Two fermions and an impurity in a one-dimensional trap

Two identical fermions A of mass 1 and an atom B of mass 3 move on a continuous line, each in a harmonic trap with ħ = ω = 1. Pairs repel by gδ(x − x′), with g(AB) = 2. E is the third level of odd parity of the internal motion, without the centre of mass's ½.

Bounds are rounded outwards (lower ones down, upper ones up). Gaps come from the printed numbers.

In mass-scaled coordinates this is a plane oscillator, where a pair of reduced mass μ makes a δ line of strength γ = g√μ: 2√(3/4) = 1.7321 for AB. Each ordering fills a wedge of angle φ, with cos²φ = (1/2) × (3/4)/1² = 3/8 (52.24°) for AAB and cos²φ = (3/4) × (3/4)/3² = 1/16 (75.52°) for ABA. Free levels are 2, 4, 4, 6, 6, 6, 8, 8, …, and hard cores on all three pairs give 3 + 180°/75.52° in ABA, so 4 ≤ E ≤ 5.384.

In the free states with (2, 1) and (0, 3) quanta along and across AA, √π V = 2 × 1.7321 × [[0.2686, 0.2283], [0.2283, 0.3760]] ≈ [[0.930, 0.791], [0.791, 1.303]], with eigenvalues 0.304 and 1.929, so first order estimates 4 + 1.929/√π = 5.088.

Weinstein weakens each line by letting it act on only n Hermite modes. With G their free resolvent, each negative eigenvalue of 1/γ + G(ε) is a level lifted above ε. Take ε = 4.25 and the mode x exp(−x²/2), which leaves 2.75 for the motion across. On one line G = Γ(−1.125)/2Γ(−0.625) = −1.02152. Between lines whose directions differ by θ, √π G = Σⱼ C(2j, j) 4⁻ʲ cos²ʲ⁻¹θ (cos²θ − 2j sin²θ)/(2j + 2 − ε):
AB and the other AB, θ = 180° − 75.52°: −√(1/16) × [−1/2.25 + (29/32)/0.25 − (177/2048)/1.75 − 0.00679/3.75 − 0.000497/5.75 + …], so the whole series gives G = −0.44138.
On the normalized difference of the AB modes, 1/γ + G = 0.57735 − 1.02152 + 0.44138 ≈ −0.0028. Of three free levels under 4.25, two can stay, so E ≥ 4.25. At 4.3, 0.111 lifts zero of three, too few.

Rayleigh–Ritz with polynomials in each wedge's polar coordinates gives upper bounds. Gaps are relative to the shift from 4, about 0.664.
n | trial functions | lower | upper | gap | time
1 | hard cores | 4.25 | 5.39 | 172% | 40 ms
2 | 12 | 4.66 | 5.34 | 102% | 40 ms
4 | 40 | 4.66326 | 4.66355 | 0.044% | 50 ms
8 | 84 | 4.663471 | 4.663502 | 0.0047% | 60 ms
16 | 180 | 4.6634966 | 4.6635014 | 0.00072% | 90 ms
32 | 288 | 4.66350052 | 4.66350131 | 0.00012% | 0.18 s
So 4.66350052 ≤ E ≤ 4.66350131.

The same methods enclose the other low levels of this symmetry.
level | free | bounds (lower at n = 8) | all cores hard
lowest | 2 | [2.733232, 2.733243] | 1 + 180°/75.52° ≈ 3.383 in ABA
second | 4 | [4.142542, 4.142544] | 1 + 180°/52.24° ≈ 4.446 in AAB
fourth | 6 | [6.123930, 6.123934] | 3 + 180°/52.24° ≈ 6.446 in AAB
fifth | 6 | [6.606558, 6.606619] | 5 + 180°/75.52° ≈ 7.383 in ABA
sixth | 6 | [6.775614, 6.775618] | 1 + 360°/52.24° ≈ 7.891 in AAB

Scaling all couplings:
g(AB) | lower at n = 16 | upper
0.2 | 4.1027018 | 4.1027019
1 | 4.4154304 | 4.4154315
4 | 4.929527 | 4.929542
20 | 5.282720 | 5.282753